Three-index conditions on a few orbitals: HPNO, (7e, 7o)

The model geometry is planar Cs, with these bond lengths in Å: N–O 1.19; P–N 1.65; P–H 1.43. Angles: O–N–P 140°, H–P–N 92°. Dihedral: O–N–P–H 180°. H is the Coulomb Hamiltonian of 7 electrons in the 7 natural orbitals of a ²A′ CASSCF/cc-pVDZ solution, with 12 inner orbitals (9 a′, 3 a″) kept full. This finite model is defined by its integrals in double precision, and its lower bounds say nothing about the continuum.

Orbitals (Cs labels; main atomic weights):
1 (a′): σ(N–O, P–N); N 2s 62%, P 3p 17%
2 (a′): in-plane π(N–O); N 2p 52%, O 2p 39%
3 (a′): σ(N–O); O 2p 52%, N 2p 41%
4 (a′): in-plane π*(N–O); O 2p 53%, N 2p 35%
5 (a′): σ*(N–O); O 2p 33%, N 2p 31%, N 2s 18%
6 (a′): σ*(P–N); P 3p 48%, N 2p 21%, non-valence 12%
7 (a″): π*(N–O, P–N); N 2p 40%, P 3p 27%, non-valence 22%

The determinant Φ with occupations |2221000⟩ and unpaired spins up lies at −470.5141 hartree. E is H's lowest doublet eigenvalue, in millihartree (mEh) from there, and −E will be called the correlation energy. On which orbitals must T1 and T2′ be imposed to mend the DQG lower bound?

Energy bounds are rounded outwards (lower ones down, upper ones up). The gaps and percentages that follow come from the printed numbers.

⟨H⟩ is linear in the one- and two-electron density matrices (the moments), so its minimum under conditions that every state obeys is a lower bound, here certified in interval arithmetic. The minimizing moments are called the optimum. With annihilators a, occupations n = a†a and their total N, ⟨B†B⟩ ≥ 0 for any linear combination B of monomials aa (D), a†a† (Q) or a†a (G). For aaa (T1) or a†aa (T2), the three-electron terms cancel in ⟨B†B + BB†⟩ ≥ 0. T2′ is ⟨B†B + CC†⟩ ≥ 0, where C is of type a†aa and B adds single annihilators to it. With S_z = S = 1/2, the sum rules are ⟨X(N↑ − 4)⟩ = ⟨X(N↓ − 3)⟩ = ⟨XS₊⟩ = 0 for X = 1 or a†a.

Full CI (420 ²A′ functions) gives a state Ψ with the leading weights |2221000⟩ 0.971, |2112100⟩ 0.0090, |2201200⟩ 0.0050, |2111110⟩ 0.0014, |0221002⟩ 0.0012, |2021020⟩ 0.0011 and occupations 1.989, 1.980, 1.975, 1.010, 0.026, 0.014, 0.006. Ψ proves E ≤ −64.1792 and is numerically exact, so a lower bound's gap to that is its own slack. DQG gives E ≥ −70.68 in 1.0 s, a gap of 6.5008 mEh, or 10% of the correlation energy.

Restricted to k orbitals, T1 and T2′ are matrices with one row for each operator, or C(2k,3) + 2k C(2k,2) + 2k rows. The DQG optimum, with (uncertified) occupations 1.987, 1.976, 1.972, 1.010, 0.028, 0.017, 0.011, violates them by over 10⁻⁵ on 2 of the 21 pairs, 23 of the 35 triples and 35 of the 35 quadruples of orbitals. An eigenvalue is the least value of a condition's mean square over B with coefficients of norm 1. Each line below adds the conditions on one of the most violated sets to DQG, or on all sets of a size at once, as separate matrices.
orbitals | rows | lowest eigenvalue | E ≥ | DQG gap closed
{5,7} | 32 | −0.00041 | −70.68 | 0%
{3,5} | 32 | −0.00001 | −70.68 | 0%
{2,5,7} | 116 | −0.0012 | −70.67 | 0.2%
{1,2,3} | 116 | −0.00098 | −70.66 | 0.3%
{2,3,5} | 116 | −0.00089 | −70.62 | 0.9%
{1,3,4,6} | 288 | −0.0020 | −70.48 | 3.1%
{1,3,5,6} | 288 | −0.0020 | −70.28 | 6.2%
{1,2,4,6} | 288 | −0.0020 | −70.36 | 4.9%
{1,2,3,4} | 288 | −0.0020 | −70.49 | 2.9%
all pairs | 672 | – | −70.68 | 0%
all triples | 4060 | – | −70.52 | 2.5%

Now grow the best of those quadruples, 1 [σ(N–O, P–N)], 3 [σ(N–O)], 5 [σ*(N–O)] and 6 [σ*(P–N)], by adding each time the orbital that exposes the lowest eigenvalue. The DQG optimum violates T1 on the set. Take B₁ = a₅↓a₃↓a₁↑ and B₂ = a₅↓a₃↓a₃↑ (braces are anticommutators).
rounded mean of | Ψ | DQG
{B₁†, B₁} = n₁↑n₃↓n₅↓ + (1−n₁↑)(1−n₃↓)(1−n₅↓) = 1 − n₁↑ − n₃↓ − n₅↓ + n₁↑n₃↓ + n₁↑n₅↓ + n₃↓n₅↓ | 0.00133 | 0.00084
{B₂†, B₂} = n₃↑n₃↓n₅↓ + (1−n₃↑)(1−n₃↓)(1−n₅↓) | 0.00160 | 0.00061
{B₁†, B₂} = [n₃↓n₅↓ − (1−n₃↓)(1−n₅↓)]a†₁↑a₃↑ = −(1 − n₃↓ − n₅↓)a†₁↑a₃↑ | −0.00051 | −0.00091
In the last column the cross term's size exceeds the Cauchy–Schwarz limit √(0.00084×0.00061) = 0.00072. For B = B₁ + B₂, ⟨B†B + BB†⟩ = 0.00084 + 0.00061 − 2×0.00091 = −0.00037, against 0.00191 in Ψ.
The DQG optimum violates T2′ on the set. Take B₁ = a†₆↑a₅↑a₁↑, B₂ = a†₅↓a₆↓a₃↑ and B₃ = a†₆↑a₅↑a₃↑, with {B₁†, B₂} = 0.
rounded mean of | Ψ | DQG
{B₁†, B₁} = n₁↑n₅↑(1−n₆↑) + (1−n₁↑)(1−n₅↑)n₆↑ = n₆↑ + n₁↑n₅↑ − n₁↑n₆↑ − n₅↑n₆↑ | 0.01469 | 0.01243
{B₂†, B₂} = n₃↑(1−n₅↓)n₆↓ + (1−n₃↑)n₅↓(1−n₆↓) | 0.01036 | 0.00968
{B₃†, B₃} = n₃↑n₅↑(1−n₆↑) + (1−n₃↑)(1−n₅↑)n₆↑ | 0.00235 | 0.00057
{B₁†, B₃} = [n₅↑(1−n₆↑) − (1−n₅↑)n₆↑]a†₁↑a₃↑ = (n₅↑ − n₆↑)a†₁↑a₃↑ | −0.00280 | −0.00256
{B₂†, B₃} = [n₃↑ + (1−n₃↑)]a†₆↑a†₆↓a₅↓a₅↑ = a†₆↑a†₆↓a₅↓a₅↑ | 0.00137 | 0.00181
For B = B₁ − B₂ + 4B₃, the last column gives ⟨B†B + BB†⟩ = 0.01243 + 0.00968 + 16×0.00057 − 8×0.00256 − 8×0.00181 = −0.00373, against 0.02929 in Ψ. With 288 rows on {1,3,5,6} (1.7 s), E ≥ −70.28: 6.2% of the DQG gap is closed.

Adding orbital 2, 4 or 7 would expose an eigenvalue of −0.0026, −0.0030 or −0.0017, so 4 [in-plane π*(N–O)] is next. The previous optimum violates T1 on the enlarged set. Take B₁ = a₄↑a₃↑a₁↓, B₂ = a₅↑a₄↓a₁↑ and B₃ = a₆↓a₅↑a₃↑, with {B₁†, B₂} = 0.
rounded mean of | Ψ | optimum
{B₁†, B₁} = n₁↓n₃↑n₄↑ + (1−n₁↓)(1−n₃↑)(1−n₄↑) = 1 − n₁↓ − n₃↑ − n₄↑ + n₁↓n₃↑ + n₁↓n₄↑ + n₃↑n₄↑ | 0.9798 | 0.9818
{B₂†, B₂} = n₁↑n₄↓n₅↑ + (1−n₁↑)(1−n₄↓)(1−n₅↑) | 0.0096 | 0.0092
{B₃†, B₃} = n₃↑n₅↑n₆↓ + (1−n₃↑)(1−n₅↑)(1−n₆↓) | 0.0009 | 0.0007
{B₁†, B₃} = −[n₃↑ + (1−n₃↑)]a†₁↓a†₄↑a₆↓a₅↑ = −a†₁↓a†₄↑a₆↓a₅↑ | 0.0104 | 0.0200
{B₂†, B₃} = −[n₅↑ + (1−n₅↑)]a†₁↑a†₄↓a₆↓a₃↑ = −a†₁↑a†₄↓a₆↓a₃↑ | −0.0015 | −0.0028
For B = B₁ − 8B₂ − 29B₃, the last column gives ⟨B†B + BB†⟩ = 0.9818 + 64×0.0092 + 841×0.0007 − 58×0.0200 − 464×0.0028 = −0.2999, against 1.0519 in Ψ.
The previous optimum violates T2′ on the enlarged set. Take B₁ = a†₃↑a₅↓a₄↓, B₂ = a†₆↑a₄↓a₃↓, B₃ = a†₄↑a₃↓a₁↓ and B₄ = a†₅↑a₅↓a₃↓, with {B₁†, B₃} = 0.
rounded mean of | Ψ | optimum
{B₁†, B₁} = (1−n₃↑)n₄↓n₅↓ + n₃↑(1−n₄↓)(1−n₅↓) = n₃↑ − n₃↑n₄↓ − n₃↑n₅↓ + n₄↓n₅↓ | 0.97841 | 0.97766
{B₂†, B₂} = n₃↓n₄↓(1−n₆↑) + (1−n₃↓)(1−n₄↓)n₆↑ | 0.00719 | 0.00845
{B₃†, B₃} = n₁↓n₃↓(1−n₄↑) + (1−n₁↓)(1−n₃↓)n₄↑ | 0.00193 | 0.00255
{B₄†, B₄} = n₃↓(1−n₅↑)n₅↓ + (1−n₃↓)n₅↑(1−n₅↓) | 0.00113 | 0.00076
{B₁†, B₂} = −[n₄↓ + (1−n₄↓)]a†₅↓a†₆↑a₃↓a₃↑ = −a†₅↓a†₆↑a₃↓a₃↑ | 0.00324 | 0.00130
{B₁†, B₄} = [n₅↓ + (1−n₅↓)]a†₄↓a†₅↑a₃↓a₃↑ = a†₄↓a†₅↑a₃↓a₃↑ | −0.02014 | −0.02068
{B₂†, B₃} = −[n₃↓ + (1−n₃↓)]a†₄↑a†₄↓a₆↑a₁↓ = −a†₄↑a†₄↓a₆↑a₁↓ | −0.00007 | −0.00041
{B₂†, B₄} = −[n₃↓ + (1−n₃↓)]a†₄↓a†₅↑a₆↑a₅↓ = −a†₄↓a†₅↑a₆↑a₅↓ | 0.00081 | 0.00150
{B₃†, B₄} = −[n₃↓ + (1−n₃↓)]a†₁↓a†₅↑a₅↓a₄↑ = −a†₁↓a†₅↑a₅↓a₄↑ | 0.00003 | 0.00079
For B = B₁ − 6B₂ − 10B₃ + 32B₄, the last column gives ⟨B†B + BB†⟩ = 0.97766 + 36×0.00845 + 100×0.00255 + 1024×0.00076 − 12×0.00130 − 64×0.02068 − 120×0.00041 − 384×0.00150 − 640×0.00079 = −0.15482, against 0.92089 in Ψ. With 580 rows on {1,3,4,5,6} (3.4 s), E ≥ −68.89: 28% of the DQG gap is closed.

Adding orbital 2 or 7 would expose an eigenvalue of −0.0040 or −0.0019, so 2 [in-plane π(N–O)] is next. The previous optimum violates T1 on the enlarged set. Take B₁ = a₆↓a₅↓a₂↓ and B₂ = a₆↓a₅↓a₃↓.
rounded mean of | Ψ | optimum
{B₁†, B₁} = n₂↓n₅↓n₆↓ + (1−n₂↓)(1−n₅↓)(1−n₆↓) = 1 − n₂↓ − n₅↓ − n₆↓ + n₂↓n₅↓ + n₂↓n₆↓ + n₅↓n₆↓ | 0.00719 | 0.00753
{B₂†, B₂} = n₃↓n₅↓n₆↓ + (1−n₃↓)(1−n₅↓)(1−n₆↓) | 0.00100 | 0.00116
{B₁†, B₂} = [n₅↓n₆↓ − (1−n₅↓)(1−n₆↓)]a†₂↓a₃↓ = −(1 − n₅↓ − n₆↓)a†₂↓a₃↓ | −0.00204 | −0.00328
In the last column the cross term's size exceeds the Cauchy–Schwarz limit √(0.00753×0.00116) = 0.00296. For B = B₁ + 2B₂, ⟨B†B + BB†⟩ = 0.00753 + 4×0.00116 − 4×0.00328 = −0.00095, against 0.00303 in Ψ.
The previous optimum violates T2′ on the enlarged set. Take B₁ = a†₂↓a₆↑a₁↑, B₂ = a†₃↓a₆↑a₁↑, B₃ = a†₂↓a₆↑a₂↑ and B₄ = a†₃↓a₆↑a₂↑.
rounded mean of | Ψ | optimum
{B₁†, B₁} = n₁↑(1−n₂↓)n₆↑ + (1−n₁↑)n₂↓(1−n₆↑) = n₂↓ − n₁↑n₂↓ + n₁↑n₆↑ − n₂↓n₆↑ | 0.00483 | 0.00465
{B₂†, B₂} = n₁↑(1−n₃↓)n₆↑ + (1−n₁↑)n₃↓(1−n₆↑) | 0.00286 | 0.00291
{B₃†, B₃} = n₂↑(1−n₂↓)n₆↑ + (1−n₂↑)n₂↓(1−n₆↑) | 0.00237 | 0.00229
{B₄†, B₄} = n₂↑(1−n₃↓)n₆↑ + (1−n₂↑)n₃↓(1−n₆↑) | 0.00148 | 0.00163
{B₁†, B₂} = −[n₁↑n₆↑ − (1−n₁↑)(1−n₆↑)]a†₃↓a₂↓ = (1 − n₁↑ − n₆↑)a†₃↓a₂↓ | 0.00052 | 0.00096
{B₁†, B₃} = [(1−n₂↓)n₆↑ − n₂↓(1−n₆↑)]a†₁↑a₂↑ = −(n₂↓ − n₆↑)a†₁↑a₂↑ | 0.00155 | 0.00186
{B₁†, B₄} = −[n₆↑ + (1−n₆↑)]a†₁↑a†₃↓a₂↓a₂↑ = −a†₁↑a†₃↓a₂↓a₂↑ | −0.00004 | −0.00041
{B₂†, B₃} = −[n₆↑ + (1−n₆↑)]a†₁↑a†₂↓a₃↓a₂↑ = −a†₁↑a†₂↓a₃↓a₂↑ | −0.00009 | −0.00025
{B₂†, B₄} = [(1−n₃↓)n₆↑ − n₃↓(1−n₆↑)]a†₁↑a₂↑ = −(n₃↓ − n₆↑)a†₁↑a₂↑ | 0.00107 | 0.00156
{B₃†, B₄} = −[n₂↑n₆↑ − (1−n₂↑)(1−n₆↑)]a†₃↓a₂↓ = (1 − n₂↑ − n₆↑)a†₃↓a₂↓ | 0.00050 | 0.00103
For B = B₁ − B₂ − 2B₃ + 2B₄, the last column gives ⟨B†B + BB†⟩ = 0.00465 + 0.00291 + 4×0.00229 + 4×0.00163 − 2×0.00096 − 4×0.00186 − 4×0.00041 − 4×0.00025 − 4×0.00156 − 8×0.00103 = −0.00324, against 0.00705 in Ψ. With 1,024 rows on {1,2,3,4,5,6} (11 s), E ≥ −64.707: 92% of the DQG gap is closed.

Orbital 7 [π*(N–O, P–N)] comes last. With 1,652 rows on {1,2,3,4,5,6,7} (15 s), E ≥ −64.3508: 97% of the DQG gap is closed, and 0.1716 mEh (0.27% of the correlation energy) is left.

So 6 of the 7 orbitals, with 62% of the rows, bring 94% of what all 7 gain.